The lowest band of a two-dimensional electron in a uniform magnetic field

H = −∂²/∂x² + (−i∂/∂y − A(x))² + V(x) acts in the continuum plane. The field B = A′ is 1 for x < 0, 1 for 0 < x < 1 and 1 for x > 1, and A(0) = 0. V is −0.5 for 0 < x < 1, and otherwise 0. Enclose E, the bottom of the spectrum.

Bounds are rounded outwards (lower ones down, upper ones up), and the least values of G and the parabolas' minima are rounded down. Gaps come from the printed numbers.

Here A = x, x and x in turn. For ψ = e^(iky)f(x), the potential for f is (A − k)² + V, with lowest level E(k). The commutator of the two velocities gives H ≥ B + V ≥ 0.5. Keeping some kinetic energy, H ≥ −0.19∂²/∂x² + 0.9B + V, a potential with steps 0.9, 0.4 and 0.9 whose spectrum starts above 0.718.

From above, take f = 15 + 4x − 4x² on −1.5 < x < 2.5, and 0 elsewhere.
x | ∫f² | ∫f′² | ∫Af² | ∫A²f²
−1.5 to 0 | 1503/10 | 168 | −2619/40 | 12069/280
0 to 1 | 3683/15 | 16/3 | 3683/30 | 8521/105
1 to 2.5 | 1503/10 | 168 | 8631/40 | 90819/280
The best k is ⟨A⟩ ≈ 0.5000, with energy 0.6250 + 0.8214 − 0.2500 − 0.2248 (the last from V), so E ≤ 0.972.

At k = 0.5, for any continuous F, expanding ∫(f′ + Ff)² ≥ 0 bounds E(k) by the least of G = F′ − F² + (A − 0.5)² + V.
x | F | G | least
below −1 | −0.66 + 0.9x | 0.7144 + 0.188x + 0.19x² | 0.716
−1 to −0.75 | −0.64 + 0.92x | 0.7604 + 0.1776x + 0.1536x² | 0.713
−0.75 to −0.5 | −0.64 + 0.92x | 0.7604 + 0.1776x + 0.1536x² | 0.709
−0.5 to −0.25 | −0.64 + 0.92x | 0.7604 + 0.1776x + 0.1536x² | 0.710
−0.25 to 0 | −0.65 + 0.88x | 0.7075 + 0.144x + 0.2256x² | 0.685
0 to 0.25 | −0.65 + 1.36x | 0.6875 + 0.768x − 0.8496x² | 0.687
0.25 to 0.5 | −0.62 + 1.24x | 0.6056 + 0.5376x − 0.5376x² | 0.706
0.5 to 0.75 | −0.6 + 1.2x | 0.59 + 0.44x − 0.44x² | 0.672
0.75 to 1 | −0.69 + 1.32x | 0.5939 + 0.8216x − 0.7424x² | 0.673
1 to 1.25 | −0.21 + 0.84x | 1.0459 − 0.6472x + 0.2944x² | 0.690
1.25 to 1.5 | −0.21 + 0.84x | 1.0459 − 0.6472x + 0.2944x² | 0.696
1.5 to 1.75 | −0.15 + 0.8x | 1.0275 − 0.76x + 0.36x² | 0.697
1.75 to 2 | 0.06 + 0.68x | 0.9264 − 1.0816x + 0.5376x² | 0.680
above 2 | −0.58 + x | 0.9136 + 0.16x | 1.233
So E(0.5) ≥ 0.672, against an uncertified estimate of 0.731. That is weaker than the commutator bound.

Outside −2.5 ≤ k ≤ 3.5, |A − k| ≥ 2.5 for 0 ≤ x ≤ 1. Any zero of A − k then has 2.5 magnetic lengths of uniform field on each side. Cut out with Neumann ends, that oscillator starts above 0.98|B|, and the potential is higher everywhere else, so E(k) ≥ 0.98. In between, E(k) − k² is a minimum of functions linear in k, so it's concave and lies above its chords. Fine step potentials bound E(k) at each node:
k | E(k) ≥ | parabola below E back to the last node (rounded) | its minimum
−2.5 | 0.999 | – | –
−1.8 | 0.997 | k² + 4.2971k + 5.4919 | 0.875 at −2.15
−1.2 | 0.975 | k² + 2.9633k + 3.0910 | 0.895 at −1.48
−0.5 | 0.876 | k² + 1.5586k + 1.4053 | 0.797 at −0.78
0 | 0.776 | k² + 0.3000k + 0.7760 | 0.753 at −0.15
0.3 | 0.738 | k² − 0.4267k + 0.7760 | 0.730 at 0.21
0.4 | 0.733 | k² − 0.7500k + 0.8730 | 0.732 at 0.38
0.5 | 0.731 | k² − 0.9200k + 0.9410 | 0.729 at 0.46
0.6 | 0.733 | k² − 1.0800k + 1.0210 | 0.729 at 0.54
0.8 | 0.748 | k² − 1.3250k + 1.1680 | 0.729 at 0.66
1.2 | 0.814 | k² − 1.8350k + 1.5760 | 0.734 at 0.92
1.7 | 0.914 | k² − 2.7000k + 2.6140 | 0.791 at 1.35
2.6 | 0.993 | k² − 4.2122k + 5.1848 | 0.749 at 2.11
3.5 | 0.999 | k² − 6.0933k + 10.0757 | 0.793 at 3.05
The weakest stretch, 0.6 to 0.8, gives E ≥ 0.729.

Finite elements at k = 0.5 give E ≤ 0.731246. Adding nodes where the bound is weakest, with each E(k) bounded to five places:
nodes | weakest k | lower | gap/max abs(B) | seconds
2 | 0.50 | −8.1 | 8.8 | 0.8
4 | −1.21 | −0.7 | 1.4 | 1
7 | −0.52 | 0.50 | 0.23 | 2
11 | 0.58 | 0.700 | 0.031 | 3
16 | 0.54 | 0.7295 | 0.0017 | 5
21 | 0.50 | 0.731162 | 8.4e-5 | 6
With 21 nodes, the parabolas stay above the unrounded upper bound outside [0.4, 0.6], so any minimizing k lies there.

At k = 0.5, ⟨x⟩ ≈ 0.50, ⟨(A − k)²⟩ ≈ 0.448 and E″ ≈ 0.39, and the regions hold 0.2228, 0.5544 and 0.2228 of the state (uncertified). The band dips at least 0.268 below the bulk Landau level 1.